From DQG towards DQG+T1+T2, one inequality at a time: cycloheptatriene (C₇H₈), (8e, 8o)

The model geometry is Cs, with these bond lengths in Å: C1–C2 1.35; C1–C7, C2–C3 1.44; C3–C4, C6–C7 1.34; C4–C5, C5–C6 1.50; C1–H1, C2–H2 1.08; C3–H3, C7–H8 1.08; C4–H4, C6–H7 1.08; C5–H5 1.09; C5–H6 1.09. Angles: C6–C5–C4 104°, C3–C4–C5 121°, C2–C3–C4 125°, H5–C5–C4 112°, H6–C5–C4 110°, H4–C4–C5 118°, H3–C3–C4 119°, H2–C2–C3 116°. Dihedrals: C6–C5–C4–C3 −71°, H4–C4–C5–C6 110°, H3–C3–C4–C5 −173°, H2–C2–C3–C4 −154°, C2–C3–C4–C5 about 9°, H5–C5–C4–C3 about 168°, H6–C5–C4–C3 about 47°. H is the Coulomb Hamiltonian of 8 electrons in the 8 natural orbitals of a ¹A′ CASSCF/6-31G solution, with 21 inner orbitals (12 a′, 9 a″) kept full. This finite model is defined by its integrals in double precision, and its lower bounds say nothing about the continuum.

Orbitals (Cs labels; main atomic weights):
1 (a′): σ(C5–H5); C5 2p 46%, H5 1s 44%
2 (a′): π(C–C); C1/C2 2p 45%, C3/C7 2p 34%
3 (a″): π(C3–C4, C6–C7); C3/C7 2p 56%, C4/C6 2p 38%
4 (a′): π(C1–C2); C1/C2 2p 48%, C4/C6 2p 38%
5 (a″): π*(C–C); C1/C2 2p 45%, C4/C6 2p 43%
6 (a′): π*(C3–C4, C6–C7); C3/C7 2p 54%, C4/C6 2p 40%
7 (a″): π*(C–C); C1/C2 2p 49%, C3/C7 2p 32%
8 (a′): σ*(C5–H5); H5 1s 53%, C5 2p 31%

The determinant Φ with occupations |22220000⟩ lies at −269.5781 hartree. E is H's lowest singlet eigenvalue, in millihartree (mEh) from there, and −E will be called the correlation energy. Starting from the DQG lower bound, how much does each short violated inequality of type T1 or T2 buy?

Energy bounds are rounded outwards (lower ones down, upper ones up). The gaps and percentages that follow come from the printed numbers.

⟨H⟩ is linear in the one- and two-electron density matrices (the moments), so its minimum under conditions that every state obeys is a lower bound, here certified in interval arithmetic. The minimizing moments are called the optimum. With annihilators a, occupations n = a†a and their total N, ⟨B†B⟩ ≥ 0 for any linear combination B of monomials aa (D), a†a† (Q) or a†a (G). For aaa (T1) or a†aa (T2), the three-electron terms cancel in ⟨B†B + BB†⟩ ≥ 0. The moments are spin-invariant, and obey the sum rules ⟨X(N − 8)⟩ = ⟨XS_z⟩ = 0 for X = 1 or a†a.

Full CI (900 ¹A′ functions) gives a state Ψ with the leading weights |22220000⟩ 0.862, |22111100⟩ 0.024, |22202000⟩ 0.020, |21211010⟩ 0.019, |22020200⟩ 0.011, |21120110⟩ 0.0092 and occupations 1.982, 1.938, 1.906, 1.885, 0.122, 0.090, 0.059, 0.018. Ψ proves E ≤ −103.5760 and is numerically exact, so a lower bound's gap to that is its own slack. DQG gives E ≥ −110.31, a gap of 6.5% of the correlation energy, and DQG+T1+T2 gives E ≥ −103.7400 (0.16%, in 4.8 s). Each step below finds a few monomials that expose a violation in the last optimum, imposes the condition on all their combinations (a small block of its matrix), and minimizes again. Progress is given as a share of the way from DQG to DQG+T1+T2. Moments are uncertified, and those of the DQG optimum include the occupations 1.982, 1.934, 1.902, 1.879, 0.123, 0.096, 0.065, 0.018.

Step 1. The optimum violates T1 on orbitals 3 [π(C3–C4, C6–C7)], 4 [π(C1–C2)] and 5 [π*(C–C)]. Take B₁ = a₅↓a₄↑a₃↑ and B₂ = a₅↑a₄↓a₃↑ (braces are anticommutators).
rounded mean of | Ψ | DQG
{B₁†, B₁} = n₃↑n₄↑n₅↓ + (1−n₃↑)(1−n₄↑)(1−n₅↓) = 1 − n₃↑ − n₄↑ − n₅↓ + n₃↑n₄↑ + n₃↑n₅↓ + n₄↑n₅↓ | 0.0128 | 0.0107
{B₂†, B₂} = n₃↑n₄↓n₅↑ + (1−n₃↑)(1−n₄↓)(1−n₅↑) | 0.0172 | 0.0034
{B₁†, B₂} = [n₃↑ + (1−n₃↑)]a†₄↑a†₅↓a₅↑a₄↓ = a†₄↑a†₅↓a₅↑a₄↓ | 0.0065 | 0.0092
In the last column the cross term's size exceeds the Cauchy–Schwarz limit √(0.0107×0.0034) = 0.0060. For B = B₁ − B₂, ⟨B†B + BB†⟩ = 0.0107 + 0.0034 − 2×0.0092 = −0.0043, against 0.0170 in Ψ. Then E ≥ −110.30, up by 0.01, and 0.2% of the way.

Step 2. The optimum violates T1 on orbitals 4 [π(C1–C2)], 5 [π*(C–C)] and 6 [π*(C3–C4, C6–C7)]. Take B₁ = a₆↑a₅↑a₄↓ and B₂ = a₆↑a₅↓a₄↑.
rounded mean of | Ψ | after step 1
{B₁†, B₁} = n₄↓n₅↑n₆↑ + (1−n₄↓)(1−n₅↑)(1−n₆↑) = 1 − n₄↓ − n₅↑ − n₆↑ + n₄↓n₅↑ + n₄↓n₆↑ + n₅↑n₆↑ | 0.0122 | 0.0101
{B₂†, B₂} = n₄↑n₅↓n₆↑ + (1−n₄↑)(1−n₅↓)(1−n₆↑) | 0.0176 | 0.0041
{B₁†, B₂} = [n₆↑ + (1−n₆↑)]a†₄↓a†₅↑a₅↓a₄↑ = a†₄↓a†₅↑a₅↓a₄↑ | 0.0065 | 0.0086
In the last column the cross term's size exceeds the Cauchy–Schwarz limit √(0.0101×0.0041) = 0.0064. For B = B₁ − B₂, ⟨B†B + BB†⟩ = 0.0101 + 0.0041 − 2×0.0086 = −0.0030, against 0.0168 in Ψ. Then E ≥ −110.29, up by 0.01, and 0.3% of the way.

Step 3. The optimum violates T1 on orbitals 2 [π(C–C)], 4 [π(C1–C2)], 5 [π*(C–C)] and 6 [π*(C3–C4, C6–C7)]. Take B₁ = a₆↑a₅↓a₂↑, B₂ = a₆↑a₅↑a₄↓ and B₃ = a₆↑a₅↓a₄↑.
rounded mean of | Ψ | after step 2
{B₁†, B₁} = n₂↑n₅↓n₆↑ + (1−n₂↑)(1−n₅↓)(1−n₆↑) = 1 − n₂↑ − n₅↓ − n₆↑ + n₂↑n₅↓ + n₂↑n₆↑ + n₅↓n₆↑ | 0.0276 | 0.0172
{B₂†, B₂} = n₄↓n₅↑n₆↑ + (1−n₄↓)(1−n₅↑)(1−n₆↑) | 0.0122 | 0.0120
{B₃†, B₃} = n₄↑n₅↓n₆↑ + (1−n₄↑)(1−n₅↓)(1−n₆↑) | 0.0176 | 0.0058
{B₁†, B₂} = [n₆↑ + (1−n₆↑)]a†₂↑a†₅↓a₅↑a₄↓ = a†₂↑a†₅↓a₅↑a₄↓ | 0.0017 | 0.0032
{B₁†, B₃} = [n₅↓n₆↑ − (1−n₅↓)(1−n₆↑)]a†₂↑a₄↑ = −(1 − n₅↓ − n₆↑)a†₂↑a₄↑ | −0.0046 | −0.0068
{B₂†, B₃} = [n₆↑ + (1−n₆↑)]a†₄↓a†₅↑a₅↓a₄↑ = a†₄↓a†₅↑a₅↓a₄↑ | 0.0065 | 0.0084
For B = B₁ − B₂ + 2B₃, the last column gives ⟨B†B + BB†⟩ = 0.0172 + 0.0120 + 4×0.0058 − 2×0.0032 − 4×0.0068 − 4×0.0084 = −0.0148, against 0.0624 in Ψ. Then E ≥ −110.26, up by 0.03, and 0.8% of the way.

Step 4. The optimum violates T1 on orbitals 1 [σ(C5–H5)], 2 [π(C–C)], 3 [π(C3–C4, C6–C7)], 4 [π(C1–C2)], 5 [π*(C–C)], 6 [π*(C3–C4, C6–C7)] and 7 [π*(C–C)]. Take B₁ = a₅↑a₂↑a₁↑, B₂ = a₆↑a₃↑a₁↑ and B₃ = a₇↑a₄↑a₁↑.
rounded mean of | Ψ | after step 3
{B₁†, B₁} = n₁↑n₂↑n₅↑ + (1−n₁↑)(1−n₂↑)(1−n₅↑) = 1 − n₁↑ − n₂↑ − n₅↑ + n₁↑n₂↑ + n₁↑n₅↑ + n₂↑n₅↑ | 0.0461 | 0.0465
{B₂†, B₂} = n₁↑n₃↑n₆↑ + (1−n₁↑)(1−n₃↑)(1−n₆↑) | 0.0218 | 0.0193
{B₃†, B₃} = n₁↑n₄↑n₇↑ + (1−n₁↑)(1−n₄↑)(1−n₇↑) | 0.0160 | 0.0062
{B₁†, B₂} = [n₁↑ + (1−n₁↑)]a†₂↑a†₅↑a₆↑a₃↑ = a†₂↑a†₅↑a₆↑a₃↑ | −0.0102 | −0.0084
{B₁†, B₃} = [n₁↑ + (1−n₁↑)]a†₂↑a†₅↑a₇↑a₄↑ = a†₂↑a†₅↑a₇↑a₄↑ | −0.0148 | −0.0146
{B₂†, B₃} = [n₁↑ + (1−n₁↑)]a†₃↑a†₆↑a₇↑a₄↑ = a†₃↑a†₆↑a₇↑a₄↑ | −0.0089 | −0.0071
For B = B₁ + B₂ + 2B₃, the last column gives ⟨B†B + BB†⟩ = 0.0465 + 0.0193 + 4×0.0062 − 2×0.0084 − 4×0.0146 − 4×0.0071 = −0.0130, against 0.0167 in Ψ. Then E ≥ −110.26, with no visible gain.

Step 5. The optimum violates T2 on orbitals 3 [π(C3–C4, C6–C7)], 4 [π(C1–C2)], 5 [π*(C–C)], 6 [π*(C3–C4, C6–C7)] and 7 [π*(C–C)]. Take B₁ = a†₃↓a₇↑a₄↑, B₂ = a†₆↓a₇↑a₅↑ and B₃ = a†₇↓a₆↑a₅↑, with {B₁†, B₃} = 0.
rounded mean of | Ψ | after step 4
{B₁†, B₁} = (1−n₃↓)n₄↑n₇↑ + n₃↓(1−n₄↑)(1−n₇↑) = n₃↓ − n₃↓n₄↑ − n₃↓n₇↑ + n₄↑n₇↑ | 0.0365 | 0.0373
{B₂†, B₂} = n₅↑(1−n₆↓)n₇↑ + (1−n₅↑)n₆↓(1−n₇↑) | 0.0219 | 0.0195
{B₃†, B₃} = n₅↑n₆↑(1−n₇↓) + (1−n₅↑)(1−n₆↑)n₇↓ | 0.0111 | 0.0108
{B₁†, B₂} = [n₇↑ + (1−n₇↑)]a†₄↑a†₆↓a₅↑a₃↓ = a†₄↑a†₆↓a₅↑a₃↓ | 0.0121 | 0.0188
{B₂†, B₃} = −[n₅↑ + (1−n₅↑)]a†₇↑a†₇↓a₆↓a₆↑ = −a†₇↑a†₇↓a₆↓a₆↑ | −0.0080 | −0.0132
For B = B₁ − 2B₂ − 2B₃, the last column gives ⟨B†B + BB†⟩ = 0.0373 + 4×0.0195 + 4×0.0108 − 4×0.0188 − 8×0.0132 = −0.0223, against 0.0561 in Ψ. Then E ≥ −110.24, up by 0.02, and 1.1% of the way.

Step 6. The optimum violates T2 on orbitals 2 [π(C–C)], 3 [π(C3–C4, C6–C7)], 4 [π(C1–C2)], 5 [π*(C–C)] and 6 [π*(C3–C4, C6–C7)]. Take B₁ = a†₆↓a₅↑a₃↑, B₂ = a†₃↓a₄↑a₃↑ and B₃ = a†₂↓a₄↑a₂↑, with {B₁†, B₃} = 0.
rounded mean of | Ψ | after step 5
{B₁†, B₁} = n₃↑n₅↑(1−n₆↓) + (1−n₃↑)(1−n₅↑)n₆↓ = n₆↓ + n₃↑n₅↑ − n₃↑n₆↓ − n₅↑n₆↓ | 0.0502 | 0.0466
{B₂†, B₂} = n₃↑(1−n₃↓)n₄↑ + (1−n₃↑)n₃↓(1−n₄↑) | 0.0123 | 0.0125
{B₃†, B₃} = n₂↑(1−n₂↓)n₄↑ + (1−n₂↑)n₂↓(1−n₄↑) | 0.0096 | 0.0051
{B₁†, B₂} = [n₃↑ + (1−n₃↑)]a†₃↓a†₅↑a₆↓a₄↑ = a†₃↓a†₅↑a₆↓a₄↑ | 0.0121 | 0.0188
{B₂†, B₃} = [n₄↑ + (1−n₄↑)]a†₂↓a†₃↑a₃↓a₂↑ = a†₂↓a†₃↑a₃↓a₂↑ | −0.0082 | −0.0077
For B = B₁ − 2B₂ − 2B₃, the last column gives ⟨B†B + BB†⟩ = 0.0466 + 4×0.0125 + 4×0.0051 − 4×0.0188 − 8×0.0077 = −0.0198, against 0.0238 in Ψ. Then E ≥ −110.08, up by 0.16, and 3.5% of the way.

Step 7. The optimum violates T1 on orbitals 2 [π(C–C)], 3 [π(C3–C4, C6–C7)], 4 [π(C1–C2)], 5 [π*(C–C)], 6 [π*(C3–C4, C6–C7)] and 7 [π*(C–C)]. Take B₁ = a₅↑a₃↓a₃↑, B₂ = a₆↓a₄↑a₃↑ and B₃ = a₇↓a₄↑a₂↑, with {B₁†, B₃} = 0.
rounded mean of | Ψ | after step 6
{B₁†, B₁} = n₃↑n₃↓n₅↑ + (1−n₃↑)(1−n₃↓)(1−n₅↑) = 1 − n₃↑ − n₃↓ − n₅↑ + n₃↑n₃↓ + n₃↑n₅↑ + n₃↓n₅↑ | 0.0499 | 0.0452
{B₂†, B₂} = n₃↑n₄↑n₆↓ + (1−n₃↑)(1−n₄↑)(1−n₆↓) | 0.0115 | 0.0121
{B₃†, B₃} = n₂↑n₄↑n₇↓ + (1−n₂↑)(1−n₄↑)(1−n₇↓) | 0.0083 | 0.0043
{B₁†, B₂} = [n₃↑ + (1−n₃↑)]a†₃↓a†₅↑a₆↓a₄↑ = a†₃↓a†₅↑a₆↓a₄↑ | 0.0121 | 0.0182
{B₂†, B₃} = [n₄↑ + (1−n₄↑)]a†₃↑a†₆↓a₇↓a₂↑ = a†₃↑a†₆↓a₇↓a₂↑ | −0.0073 | −0.0073
For B = B₁ − 2B₂ − 2B₃, the last column gives ⟨B†B + BB†⟩ = 0.0452 + 4×0.0121 + 4×0.0043 − 4×0.0182 − 8×0.0073 = −0.0204, against 0.0223 in Ψ. Then E ≥ −109.98, up by 0.10, and 5.0% of the way.

Step 8. The optimum violates T1 on orbitals 2 [π(C–C)], 3 [π(C3–C4, C6–C7)], 5 [π*(C–C)], 6 [π*(C3–C4, C6–C7)] and 7 [π*(C–C)]. Take B₁ = a₇↑a₅↑a₃↑, B₂ = a₇↑a₆↑a₂↑ and B₃ = a₆↑a₅↑a₂↑.
rounded mean of | Ψ | after step 7
{B₁†, B₁} = n₃↑n₅↑n₇↑ + (1−n₃↑)(1−n₅↑)(1−n₇↑) = 1 − n₃↑ − n₅↑ − n₇↑ + n₃↑n₅↑ + n₃↑n₇↑ + n₅↑n₇↑ | 0.0194 | 0.0114
{B₂†, B₂} = n₂↑n₆↑n₇↑ + (1−n₂↑)(1−n₆↑)(1−n₇↑) | 0.0125 | 0.0099
{B₃†, B₃} = n₂↑n₅↑n₆↑ + (1−n₂↑)(1−n₅↑)(1−n₆↑) | 0.0110 | 0.0084
{B₁†, B₂} = [n₇↑ + (1−n₇↑)]a†₃↑a†₅↑a₆↑a₂↑ = a†₃↑a†₅↑a₆↑a₂↑ | −0.0089 | −0.0077
{B₁†, B₃} = [n₅↑ + (1−n₅↑)]a†₃↑a†₇↑a₆↑a₂↑ = a†₃↑a†₇↑a₆↑a₂↑ | −0.0093 | −0.0088
{B₂†, B₃} = −[n₂↑n₆↑ − (1−n₂↑)(1−n₆↑)]a†₇↑a₅↑ = (1 − n₂↑ − n₆↑)a†₇↑a₅↑ | −0.0022 | −0.0030
For B = B₁ + B₂ + B₃, the last column gives ⟨B†B + BB†⟩ = 0.0114 + 0.0099 + 0.0084 − 2×0.0077 − 2×0.0088 − 2×0.0030 = −0.0093, against 0.0021 in Ψ. Then E ≥ −109.82, up by 0.16, and 7.5% of the way.

Some later steps, taken in the same way:
step | type | the block's lowest eigenvalue | E ≥ | of the way | gap over −E
10 | T1 | −0.0014 | −109.71 | 9.1% | 5.9%
15 | T2 | −0.00081 | −109.60 | 11% | 5.8%
20 | T1 | −0.0014 | −109.37 | 14% | 5.6%
30 | T2 | −0.00056 | −109.04 | 19% | 5.3%
40 | T1 | −0.00031 | −108.99 | 20% | 5.2%

At step 10, withdrawing the block of step 1, 2, 3, 4, 5, 6, 7 or 8 would cost 0.02, under 0.01, 0.08, under 0.01, 0.02, 0.19, 0.18 or 0.16 mEh. After step 40, the whole matrices still have an eigenvalue of −0.0092 in T1 and −0.013 in T2.